A ladder of bounds on the lowest ¹Σ⁺, ³Σ⁺, ³Π and ¹Π levels of BeHe⁴⁺ at R = 0.3 bohr

Two electrons move in the continuum around fixed nuclei: Be and He are a distance R apart, where R = 0.3. In atomic units Ĥ = h₁ + h₂ + 1/r₁₂, with h = −∇²/2 − 4/r_Be − 2/r_He. Energies omit the nuclear repulsion, 8/0.3 ≈ 26.667. The point group is C∞v, of whose rotations about the z axis only multiples of 45° are used to sort the states. In each of the sectors ¹Σ⁺ (totally symmetric), ³Σ⁺, ³Π (transforming like x) and ¹Π, the levels are E₀ ≤ E₁ ≤ …, with each multiplet counted once. Enclose E₀.

Bounds are rounded outwards (lower ones and ρ down, upper ones up). Percentage gaps come from the printed numbers.

The simplest bound unites the centres. With the hydrogen-like g_A = −∇²/2 − 6/r_A, h = (2/3)g_Be + (1/3)g_He, so dropping the repulsion and filling each g's shells gives at least −36 for singlets (1s²) and −22.5 for triplets (1s 2s). The states of h below −0.94 are counted by the eigenvalues above 1 of its Birman–Schwinger kernel. Expanding that in 1300 Sturmians, with a bound on the rest, shows that eigenvalue number 31 is at most 0.893, so there are only 30: 10×σ + 6×π + 3×δ + φ. Gaussian orbitals |i⟩ approximate those, and 5×σ + 3×π + δ more allow for correlation. Bounds on their residuals prove h ≥ Σ eᵢ|i⟩⟨i| − 0.94(1 − P), where P projects on all 43. These are the main ones used below, with their radius about the centre of charge, their mean inverse distance from each kind of centre (which shows where they sit) and their e:

orbital | √⟨r²⟩ | ⟨1/r_Be⟩ | ⟨1/r_He⟩ | e
1σ | 0.363 | 4.42 | 3.40 | −14.030
2σ | 0.838 | 1.71 | 1.85 | −4.906
1π | 0.953 | 1.41 | 1.36 | −4.326
3σ | 1.22 | 1.27 | 1.13 | −3.952
4σ | 2.1 | 0.72 | 0.76 | −2.111
5σ | 1.9 | 0.68 | 0.68 | −2.020
2π | 1.9 | 0.67 | 0.67 | −2.009
3π | 2.3 | 0.64 | 0.63 | −1.949
4π | 3.7 | 0.38 | 0.38 | −1.129

¹Σ⁺ has 15·16/2 (σ⊗σ) + 9·10/2 (π⊗π) + 4·5/2 (δ⊗δ) + 1·2/2 (φ⊗φ) = 176 configurations. ³Σ⁺ has 15·14/2 (σ⊗σ) + 9·8/2 (π⊗π) + 4·3/2 (δ⊗δ) = 147 configurations. ³Π has 15·9 (σ⊗π) + 9·4 (π⊗δ) + 4·1 (δ⊗φ) = 175 configurations. ¹Π has 15·9 (σ⊗π) + 9·4 (π⊗δ) + 4·1 (δ⊗φ) = 175 configurations. Without repulsion a configuration has its bare energy, the sum of its e. A state with an electron outside P is only known to lie above −14.030 − 0.94 = −14.970, a ceiling on every bound from these orbitals. Bazley's projection restores part of the repulsion: by Cauchy–Schwarz, 1/r₁₂ is at least the operator that is (Q r₁₂ Q)⁻¹ on a set Q of configurations and 0 elsewhere, so that replacement lowers every level.

Alone in Q, a configuration is lifted by 1/⟨r₁₂⟩, which is less than its true ⟨1/r₁₂⟩, while the others stay at their bare energies. The lowest few are:

sector | configuration | bare | ⟨r₁₂⟩ | bare + 1/⟨r₁₂⟩ | ⟨1/r₁₂⟩
¹Σ⁺ | (1σ)² | −14.030 − 14.030 = −28.060 | 0.4613 | −25.89 | 2.91
¹Σ⁺ | 1σ 2σ | −14.030 − 4.906 = −18.936 | 0.7811 | −17.66 | 1.77
¹Σ⁺ | 1σ 3σ | −14.030 − 3.952 = −17.982 | 1.171 | −17.13 | 1.20
¹Σ⁺ | 1σ 4σ | −14.030 − 2.111 = −16.141 | 2.000 | −15.64 | 0.724
³Σ⁺ | 1σ 2σ | −14.030 − 4.906 = −18.936 | 0.8859 | −17.81 | 1.35
³Σ⁺ | 1σ 3σ | −14.030 − 3.952 = −17.982 | 1.192 | −17.14 | 0.982
³Σ⁺ | 1σ 4σ | −14.030 − 2.111 = −16.141 | 2.013 | −15.64 | 0.636
³Σ⁺ | 1σ 5σ | −14.030 − 2.020 = −16.050 | 1.761 | −15.48 | 0.672
³Π | 1σ 1π | −14.030 − 4.326 = −18.356 | 0.9699 | −17.32 | 1.24
³Π | 1σ 2π | −14.030 − 2.009 = −16.039 | 1.772 | −15.47 | 0.666
³Π | 1σ 3π | −14.030 − 1.949 = −15.979 | 2.175 | −15.52 | 0.593
³Π | 1σ 4π | −14.030 − 1.129 = −15.159 | 3.505 | −14.87 | 0.374
¹Π | 1σ 1π | −14.030 − 4.326 = −18.356 | 0.8974 | −17.24 | 1.48
¹Π | 1σ 2π | −14.030 − 2.009 = −16.039 | 1.771 | −15.47 | 0.673
¹Π | 1σ 3π | −14.030 − 1.949 = −15.979 | 2.162 | −15.52 | 0.653
¹Π | 1σ 4π | −14.030 − 1.129 = −15.159 | 3.505 | −14.87 | 0.378

With Q made of all configurations of the lowest orbitals (28 s in all), each sector's first two levels are bounded as follows:

orbitals | size of Q in ¹Σ⁺ | E₀ ≥ | E₁ ≥ | size of Q in ³Σ⁺ | E₀ ≥ | E₁ ≥ | size of Q in ³Π | E₀ ≥ | E₁ ≥ | size of Q in ¹Π | E₀ ≥ | E₁ ≥
1 | 1 | −25.893 | −18.936 | 0 | −18.936 | −17.982 | 0 | −18.356 | −16.039 | 0 | −18.356 | −16.039
2 | 3 | −25.877 | −17.982 | 1 | −17.982 | −17.808 | 0 | −18.356 | −16.039 | 0 | −18.356 | −16.039
4 | 4 | −25.867 | −17.982 | 1 | −17.982 | −17.808 | 2 | −17.325 | −16.039 | 2 | −17.242 | −16.039
5 | 7 | −25.811 | −17.651 | 3 | −17.794 | −17.141 | 3 | −17.316 | −16.039 | 3 | −17.242 | −16.039
7 | 16 | −25.806 | −17.600 | 10 | −17.763 | −17.139 | 5 | −17.316 | −16.039 | 5 | −17.241 | −16.039
13 | 22 | −25.802 | −17.598 | 13 | −17.761 | −17.137 | 18 | −17.282 | −15.492 | 18 | −17.196 | −15.478
18 | 47 | −25.786 | −17.581 | 34 | −17.750 | −17.114 | 36 | −17.281 | −15.491 | 36 | −17.195 | −15.477
30 | 83 | −25.779 | −17.581 | 63 | −17.749 | −17.106 | 81 | −17.271 | −15.474 | 81 | −17.182 | −15.460
36 | 117 | −25.703 | −17.518 | 93 | −17.708 | −17.071 | 116 | −17.230 | −15.456 | 116 | −17.121 | −15.455
43 | 176 | −25.433 | −17.404 | 147 | −17.653 | −17.045 | 175 | −17.190 | −15.437 | 175 | −17.053 | −15.435

For a normalized ψ of K symmetrized correlated Gaussians, λ = ⟨Ĥ⟩ is an upper bound and r = (Ĥ − λ)ψ is the residual. If λ < ρ ≤ E₁, then (Ĥ − E₀)(Ĥ − ρ) ≥ 0, which gives Temple's E₀ ≥ λ − ‖r‖²/(ρ − λ). Even with half its kinetic energy, h is certified to stay above −24. So with T the electrons' kinetic energy and any s > 0, Ĥ + c ≥ (T + s)/2 for c = 48 + s/2. Dividing the product by Ĥ + c discounts the residual's short wavelengths, and gives the weighted bound E₀ ≥ λ − μ(ρ + c)/(ρ − λ) for a certified μ ≥ 2⟨r|(T + s)⁻¹|r⟩. Both norms are rounded up far enough to cover the rounding of λ.

¹Σ⁺ has ρ = −17.404, s = 10 and c = 53:

K | λ | ‖r‖² | μ | Temple's bound | weighted bound | seconds
4 | −25.137 | 107 | 0.307 | −39.0 | −26.551 | 0.08
8 | −25.238 | 59.4 | 0.0871 | −32.83 | −25.634 | 0.2
16 | −25.2693 | 36.3 | 0.0167 | −29.89 | −25.3449 | 0.5
32 | −25.27539 | 13.8 | 0.00206 | −27.03 | −25.28471 | 1.1
64 | −25.276076 | 5.02 | 0.000144 | −25.914 | −25.276728 | 2.9
128 | −25.2761252 | 1.76 | 9.59×10⁻⁶ | −25.500 | −25.2761686 | 6.9
256 | −25.27612814 | 1.24 | 1.39×10⁻⁶ | −25.434 | −25.27613443 | 24

In the last row ρ − λ = 7.87212814, so the weighted bound subtracts 1.39×10⁻⁶·35.596/7.87212814 ≤ 0.00000629.

³Σ⁺ has ρ = −17.045, s = 10 and c = 53:

K | λ | ‖r‖² | μ | Temple's bound | weighted bound | seconds
4 | −16.991 | 69.1 | 0.176 | no bound | no bound | 0.07
8 | −17.432 | 68.9 | 0.388 | −195.5 | −53.480 | 0.1
16 | −17.603 | 45.1 | 0.0782 | −98.5 | −22.642 | 0.3
32 | −17.632 | 22.4 | 0.0110 | −55.8 | −18.306 | 0.7
64 | −17.6374 | 9.27 | 0.00103 | −33.3 | −17.7000 | 1.8
128 | −17.63782 | 3.18 | 8.35×10⁻⁵ | −23.01 | −17.64289 | 5.3
256 | −17.637851 | 1.22 | 1.51×10⁻⁵ | −19.70 | −17.638767 | 20

In the last row ρ − λ = 0.592851, so the weighted bound subtracts 1.51×10⁻⁵·35.955/0.592851 ≤ 0.000916.

³Π has ρ = −15.437, s = 10 and c = 53 (its Gaussians also reach ³Φ, which Bazley's bound puts above −14.970):

K | λ | ‖r‖² | μ | Temple's bound | weighted bound | seconds
4 | −16.987 | 73.2 | 0.380 | −64.3 | −26.196 | 0.1
8 | −17.137 | 40.6 | 0.0755 | −41.1 | −18.806 | 0.2
16 | −17.170 | 22.9 | 0.0136 | −30.4 | −17.465 | 0.5
32 | −17.1764 | 7.95 | 0.00140 | −21.75 | −17.2067 | 1.0
64 | −17.17696 | 4.12 | 0.000197 | −19.55 | −17.18122 | 3.4
128 | −17.17702 | 1.73 | 4.77×10⁻⁵ | −18.172 | −17.17805 | 9.9
256 | −17.177037 | 1.32 | 1.45×10⁻⁵ | −17.936 | −17.177351 | 29

In the last row ρ − λ = 1.740037, so the weighted bound subtracts 1.45×10⁻⁵·37.563/1.740037 ≤ 0.000314.

¹Π has ρ = −15.435, s = 10 and c = 53 (its Gaussians also reach ¹Φ, which Bazley's bound puts above −14.970):

K | λ | ‖r‖² | μ | Temple's bound | weighted bound | seconds
4 | −16.825 | 74.6 | 0.385 | −70.5 | −27.230 | 0.07
8 | −16.975 | 41.3 | 0.0774 | −43.8 | −18.864 | 0.2
16 | −17.010 | 18.8 | 0.0160 | −29.0 | −17.392 | 0.4
32 | −17.0160 | 9.37 | 0.00164 | −22.95 | −17.0550 | 1.2
64 | −17.01664 | 2.92 | 0.000253 | −18.87 | −17.02265 | 3.1
128 | −17.01672 | 2.28 | 5.33×10⁻⁵ | −18.46 | −17.01799 | 9.2
256 | −17.016739 | 1.40 | 1.53×10⁻⁵ | −17.902 | −17.017103 | 34

In the last row ρ − λ = 1.581739, so the weighted bound subtracts 1.53×10⁻⁵·37.565/1.581739 ≤ 0.000364.

Here are the lower bounds together. In brackets is each one's gap to the best upper bound, relative to the ionization energy (the ion's ground energy, from a separate trial function, less this level's upper bound: −14.027 + 25.276 = 11.249 for ¹Σ⁺, −14.027 + 17.637 = 3.610 for ³Σ⁺, −14.027 + 17.177 = 3.150 for ³Π, −14.027 + 17.016 = 2.989 for ¹Π).

method | ¹Σ⁺ | ³Σ⁺ | ³Π | ¹Π
united centres | −36 (95%) | −22.5 (135%) | −22.5 (169%) | −36 (635%)
bare | −28.060 (25%) | −18.936 (36%) | −18.356 (37%) | −18.356 (45%)
Bazley, one configuration | −25.893 (5.5%) | −17.982 (9.5%) | −17.326 (4.7%) | −17.242 (7.5%)
Bazley, 43 orbitals | −25.433 (1.4%) | −17.653 (0.42%) | −17.190 (0.41%) | −17.053 (1.2%)
Temple | −25.434 (1.4%) | −19.70 (57%) | −17.936 (24%) | −17.902 (30%)
weighted | −25.27613443 (0.000056%) | −17.638767 (0.025%) | −17.177351 (0.010%) | −17.017103 (0.012%)
E₀ ∈ | [−25.27613443, −25.27612814] | [−17.638767, −17.637851] | [−17.177351, −17.177037] | [−17.017103, −17.016739]

³Σ⁺ − ¹Σ⁺ is in [7.63736114, 7.63828343], and the first row whose bound on ³Σ⁺ proves that order is "united centres". ³Π − ¹Σ⁺ is in [8.09877714, 8.09909743], and the first row whose bound on ³Π proves that order is "united centres". ¹Π − ¹Σ⁺ is in [8.25902514, 8.25939543], and the first row whose bound on ¹Π proves that order is "bare". Adding at least 26.666 for the centres puts ¹Σ⁺ above 1.389, at least 14.986 above separated ground-state Be²⁺ + He²⁺ (at most −(4 − 5/16)² ≤ −13.597, by a screened 1s² trial function). Adding at least 26.666 for the centres puts ³Σ⁺ above 9.027, at least 19.027 above separated ground-state Be³⁺ + He⁺ (−8 − 2 = −10). The lowest triplet is ³Σ⁺, as the same methods give ³Π ≥ −17.177351, ³Δ ≥ −15.421 and at least −14.970 in every other sector. The last trial functions have these means, which are not bounds (Σ runs over the electrons, and equivalent centres are averaged):

state | kinetic energy | r₁₂ | 1/r₁₂ | Σ1/r_Be | Σ1/r_He
¹Σ⁺ | 18.781 | 0.501 | 2.654 | 8.384 | 6.588
³Σ⁺ | 14.749 | 0.978 | 1.233 | 5.903 | 5.005
³Π | 13.425 | 1.08 | 1.114 | 5.631 | 4.595
¹Π | 13.251 | 1.08 | 1.199 | 5.594 | 4.546